Delsarte–Yudin bounds for 26 particles on the sphere S² with the Riesz repulsion 1/r⁴

N = 26 classical particles lie on the unit sphere in ℝ³, and r is the chord between two. The energy E sums 1/r⁴ over all 325 pairs, and E₀ is its minimum.

Bounds are rounded outwards (lower ones down, upper ones up). Gaps come from the printed bounds, and shares of the gap are rounded so that they add up.

With t = x·y = 1 − r²/2, a pair has f(t) = 1/(2 − 2t)². The zonal polynomials of S² are P₁ = t, P₂ = (3t² − 1)/2, P₃ = (5t³ − 3t)/2, P₄ = (35t⁴ − 30t² + 3)/8, P₅ = (63t⁵ − 70t³ + 15t)/8, P₆ = (231t⁶ − 315t⁴ + 105t² − 5)/16, P₇ = (429t⁷ − 693t⁵ + 315t³ − 35t)/16, … By the addition theorem, each structure factor S_k = 1 + (1/13) Σ_pairs P_k(t) is a sum of squares. For h = Σ c_k P_k,
E = 338 c₀ − 13 h(1) + Σ_pairs (f − h) + 13 Σ_(k≥1) c_k S_k,
so E₀ ≥ 338 c₀ − 13 h(1) if h ≤ f and c₁, c₂, … ≥ 0.

Where should h touch f? The uniform moments are ⟨t^j⟩ = 0, 1/3, 0, 1/5, 0, 1/7, 0, 1/9, 0, … If S₁ to S_m vanished, a particle's 25 partners would have Σ t^j = 26⟨t^j⟩ − 1 = −1, 23/3, −1, 21/5, −1, 19/7, −1, 17/9, −1, … up to j = m. Rule m, the Gauss or Radau quadrature for these sums, puts w partners at each root t of a polynomial. As f's derivatives are nonnegative, its Hermite interpolant there is an h ≤ f. Each has c_k ≥ 0, and proves E₀ ≥ 13 Σ w f. The last column is the rule's own 1 + Σ w P_(m+1)(t), which no real configuration can make negative. All entries are calculated from the unrounded t and w.
m | polynomial | t (w) | f(t) | lower bound | S_(m+1)
1 | 25t + 1 | −1/25 (25) | 0.2311 | 75 | −11
2 | (t + 1)(18t − 5) | −1 (6.22), 5/18 (18.78) | 0.06250, 0.4793 | 122 | −12
3 | 33t² + 3t − 10 | −0.598 (12.38), 0.507 (12.62) | 0.09792, 1.028 | 184 | −7.8
4 | (t + 1)(25t² − 7t − 5) | −1 (2.73), −0.329 (12.62), 0.609 (9.65) | 0.06250, 0.1416, 1.632 | 230.2 | −7.6
5 | 85t³ + 15t² − 45t − 3 | −0.790 (6.73), −0.066 (10.86), 0.679 (7.41) | 0.07802, 0.2201, 2.431 | 272.0 | −5.0
6 | (t + 1)(245t³ − 45t² − 105t + 9) | −1 (1.48), −0.613 (7.81), 0.084 (9.44), 0.713 (6.27) | 0.06250, 0.09608, 0.2980, 3.029 | 294.5 | −3.9
7 | 175t⁴ + 70t³ − 120t² − 30t + 9 | −0.882 (3.85), −0.432 (7.44), 0.185 (8.07), 0.730 (5.65) | 0.07057, 0.1219, 0.3762, 3.418 | 305.67 | −0.76
8 | (t + 1)(189t⁴ + 56t³ − 126t² − 24t + 9) | −1 (0.52), −0.832 (3.98), −0.394 (7.11), 0.199 (7.81), 0.731 (5.58) | 0.06250, 0.07452, 0.1286, 0.3892, 3.459 | 306.63 | 5.3
At m = 9, 63t⁵ + 315t⁴ + 70t³ − 210t² − 45t + 15 has a root outside (−1, 1). Rule 8 has S₁₀ = 5.3, S₁₁ = −3.8, S₁₂ = 0.82, S₁₃ = 0.16, S₁₄ = 0.71.

For an explicit h of degree 7, round the nodes to −0.88, −0.88, −0.43, −0.43, 0.18, 0.18, 0.73, 0.73 (doubled where h is tangent). Calculated unrounded and shown to 4 decimals, f's divided differences are
order 0: 0.0707, 0.0707, 0.1223, 0.1223, 0.3718, 0.3718, 3.4294, 3.4294
order 1: 0.0752, 0.1145, 0.171, 0.4091, 0.9068, 5.5592, 25.4026
order 2: 0.0872, 0.1255, 0.3903, 0.816, 8.4588, 36.079
order 3: 0.0852, 0.2498, 0.6978, 6.5887, 50.2185
order 4: 0.1553, 0.4226, 5.0784, 37.6119
order 5: 0.2521, 2.8918, 28.0462
order 6: 1.6395, 15.6238
order 7: 8.6859
h = 0.0707 + 0.0752(t + 0.88) + 0.0872(t + 0.88)² + 0.0852(t + 0.88)²(t + 0.43) + 0.1553(t + 0.88)²(t + 0.43)² + 0.2521(t + 0.88)²(t + 0.43)²(t − 0.18) + 1.6395(t + 0.88)²(t + 0.43)²(t − 0.18)² + 8.6859(t + 0.88)²(t + 0.43)²(t − 0.18)²(t − 0.73)
= 0.2268 + 0.6359t + 1.2549t² − 1.0384t³ − 4.9571t⁴ + 3.1957t⁵ + 14.929t⁶ + 8.6859t⁷
= 1.7864 + 4.2777 P₁ + 5.113 P₂ + 4.6899 P₃ + 3.5201 P₄ + 2.1875 P₅ + 1.034 P₆ + 0.3239 P₇.
Here f − h = (t + 0.88)²(t + 0.43)²(t − 0.18)²(t − 0.73)² f⁽⁸⁾(ξ)/40320 ≥ 0, h(1) = 22.933 and E₀ ≥ 305.6.

Rule 8 violates S₁₁ ≥ 0. Linear programs go further, with h ≤ f proved in interval arithmetic.
degree | k > 8 held at S_k ≈ 0 | nearest shells t (w) with w ≥ 0.01, uncertified | lower bound | next S_k ≤ −0.002 (k ≤ 26) | seconds
11 | 11 | −0.341 (5.71), 0.205 (7.62), 0.732 (5.56) | 306.88 | S₁₂ = −2.4 | 0.08
12 | 11, 12 | −0.198 (2.96), 0.216 (7.22), 0.732 (5.53) | 307.13 | S₁₃ = −2.4 | 0.1
13 | 11, 12, 13 | 0.054 (3.77), 0.268 (4.84), 0.734 (5.45) | 307.89 | S₁₄ = −0.27 | 0.08
14 | 11, 12, 13, 14 | 0.071 (4.08), 0.275 (4.47), 0.734 (5.45) | 307.90 | S₁₅ = −0.40 | 0.07
26 | 11, 12, 13, 14, 15, 20, 22, 23, 24 | 0.132 (3.54), 0.297 (3.45), 0.734 (5.43) | 308.06 | – | 0.1

The best of 1000 numerical descents has, numerically, the point group C2, 13 kinds of site and the Delaunay coordinations 5 (×12), 6 (×14), with t from −0.984 to 0.773. Its verified energy gives 308.06 ≤ E₀ ≤ 313.94. Relative to the upper bound, the gap is 76% at degree 1, 61% at 2, 41% at 3, 27% at 4, 13% at 5, 6.2% at 6, 2.6% at 7, 2.3% at 8, 2.2% at 11, 2.2% at 12, 1.9% at 13, 1.9% at 14 and 1.9% at 26.

Of the remaining gap of 5.88, Σ (f − h) supplies 49.5% (all shares are uncertified, and from unrounded values). Here the trial's pairs are assigned to the relaxed optimum's nearest shell in t, for the first 7 of 9:
r | partners, relaxed | partners, trial | share of gap
0.729 | 5.43 | 5.54 | 42.6%
1.186 | 3.45 | 3.54 | 0.4%
1.317 | 3.54 | 2.62 | under 0.1%
1.388 | 1.40 | 2.31 | under 0.1%
1.585 | 0.88 | 0.77 | under 0.1%
1.687 | 5.14 | 4.54 | under 0.1%
1.801 | 1.56 | 2.23 | under 0.1%
The S_k supply 50.5%, with 23.4% from those that the next table leaves out. Forbidding P_k at degree 26 adds the last column to the relative gap. A 0 means zero within the solvers' tolerance.
k | c_k | relaxed S_k | trial S_k | share of gap | loss
1 | 4.35 | 0 | 2.0×10⁻⁵ | under 0.1% | 89%
2 | 5.14 | 0 | 0.00017 | 0.2% | 70%
5 | 2.26 | 0 | 0.013 | 6.4% | 20%
6 | 1.08 | 0 | 0.017 | 4.2% | 9.7%
7 | 0.421 | 0 | 0.052 | 4.9% | 3.6%
8 | 0 | 0.24 | 0.79 | 0% | 0
9 | 0 | 5.9 | 4.9 | 0% | 0
10 | 0 | 2.0 | 1.8 | 0% | 0
11 | 0.133 | 0 | 0.39 | 11.4% | 0.31%

No slack term can exceed the gap, so a ground state has every r ≥ 0.49 (by interval bounds on the last f − h; the trial's least is 0.674) and S₁ ≤ 5.88/(13c₁) ≤ 0.11, or |Σx| ≤ 1.7.